A strict-correlation bound on the ground state of seven electrons hopping on 8 sites of a face-centred cubic lattice

A finite lattice model has seven spin-½ electrons, at most two per site. With coordinates in units of 1/√2, the sites are A (1,0,0), B (2,1,0), C (0,0,1), D (2,0,1), E (1,1,1), F (2,2,1), G (0,1,2), H (1,1,3). The Coulomb pair energy 120/r is rounded to w = 120, 85, 69, 60, 54 at squared distances r² = 1, 2, 3, 4, 5. A pair on one site has w = 180. An attraction −w to each of A, B and E (−180 on the site itself) gives the rounded site energies v = A −420, B −420, C −309, D −360, E −420, F −309, G −249, H −193. With n_i counting the particles on site i, the Hamiltonian is Ĥ = T + Σ v_i n_i + W, where W is the total repulsion and T hops with amplitude −t = −10 along the bonds AB, AC, AD, AE, BD, BE, BF, CE, CG, DE, EF, EG, GH. E₀ is its lowest eigenvalue.

Bounds are rounded outwards (lower ones down, upper ones up). Gaps come from the printed numbers.

The pair energies are
    A   B   C   D   E   F   G   H
A 180 120 120 120 120  69  69  54
B     180  69 120 120 120  60  54
C         180  85 120  60 120  69
D             180 120  85  69  69
E                 180 120 120  85
F                     180  69  69
G                         180 120
H                             180

Upper bounds. Without hopping, the best configuration (list of occupied sites) is AABDFGH, with repulsion 1879 and site energy −2371, so E₀ ≤ −492. A trial vector from diagonalizing 3920 states of least |S_z| gives E₀ ≤ −538.83, with ⟨n⟩ = A 1.67, B 1.34, C 0.58, D 0.58, E 0.16, F 1.02, G 0.69, H 0.95 (rounding makes them total 6.99). Gaps are relative to the 46.83 that hopping gains.

Lower bounds. For any potential u, Ĥ = (T + Σ (v_i + u_i) n_i) + (W − Σ u_i n_i). The first part describes free fermions, and is at least the sum of its lowest filled levels, which are rounded down here. The second is classical, and is at least its minimum over the 1016 configurations.
1. Take u = 0. The filled levels sum to −2·445.71 − 2·410.99 − 2·410.74 − 356.65 = −2891.53. The classical minimum is 1773, at ACDFFHH (tied with BCCDFHH). So E₀ ≥ −1118.53 (gap 1238%).
2. Take u = −v, which leaves bare hopping. The filled levels sum to −2·37.91 − 2·14.46 − 2·5.05 − 0.99 = −115.83. The classical minimum is 1879 − 2371 = −492, at AABDFGH. So E₀ ≥ −607.83 (gap 147%).
3. Take the mean field of the trial occupations, Σ_{j≠i} w_ij ⟨n_j⟩ + 90⟨n_i⟩, rounded and shifted: u = (144, 170, 128, 187, 306, 89, 76, 0). The filled levels sum to −2·283.42 − 2·250.67 − 2·217.44 − 198.61 = −1701.67. The classical minimum is 2110 − 1186 = 924, at BCDEEFH. So E₀ ≥ −777.67 (gap 510%).
4. Maximize over u, which is Kohn–Sham theory with the strictly correlated functional, and round: u = (212, 217, 123, 162, 246, 115, 68, 0). The filled levels sum to −2·233.41 − 2·204.50 − 2·201.35 − 194.23 = −1472.75. The classical minimum is 1879 − 986 = 893, at AABDFGH (tied with ABBCFGH, ABCDEFH and ABCDFGH). So E₀ ≥ −579.75 (gap 87%).

Before u is rounded, mixtures of the free ground states and of the classical minima share one density, A 1.39, B 1.08, C 0.61, D 0.92, E 0.33, F 1.00, G 0.67, H 1.00 (uncertified). The determinant of the filled levels is itself a trial state, with energy at most −481.9, which is worse than not hopping at all. The gap of 40.92 has two sources: the trial vector lies 21.85 above step 4's sum of levels and 19.07 above its classical minimum. Eight of the vector's likeliest configurations are
configuration | repulsion W | Σu | W − Σu above its minimum | probability
AABDFGH | 1879 | 986 | 0 | 0.213
AABBFGH | 1950 | 1041 | 16 | 0.118
AABCDFH | 1946 | 1041 | 12 | 0.087
ABCDFGH | 1790 | 897 | 0 | 0.081
ABBCFGH | 1845 | 952 | 0 | 0.070
AABBCFH | 2010 | 1096 | 21 | 0.070
ABCDEFH | 1968 | 1075 | 0 | 0.025
ABBCCFH | 1914 | 1007 | 14 | 0.024

Changing the hopping, with u optimized anew and each gap relative to that hopping's gain:
t | E₀ ≥, with u = 0 | E₀ ≥, best u | E₀ ≤ | gap
2 | −1107.6 | −505.09 | −494.63 | 398%
8 | −1114.6 | −559.44 | −524.84 | 105%
10 | −1118.6 | −579.75 | −538.83 | 87%
20 | −1148.4 | −686.14 | −622.93 | 48%
80 | −1581.1 | −1351.71 | −1259.86 | 12%
200 | −2864.3 | −2721.36 | −2625.93 | 4.5%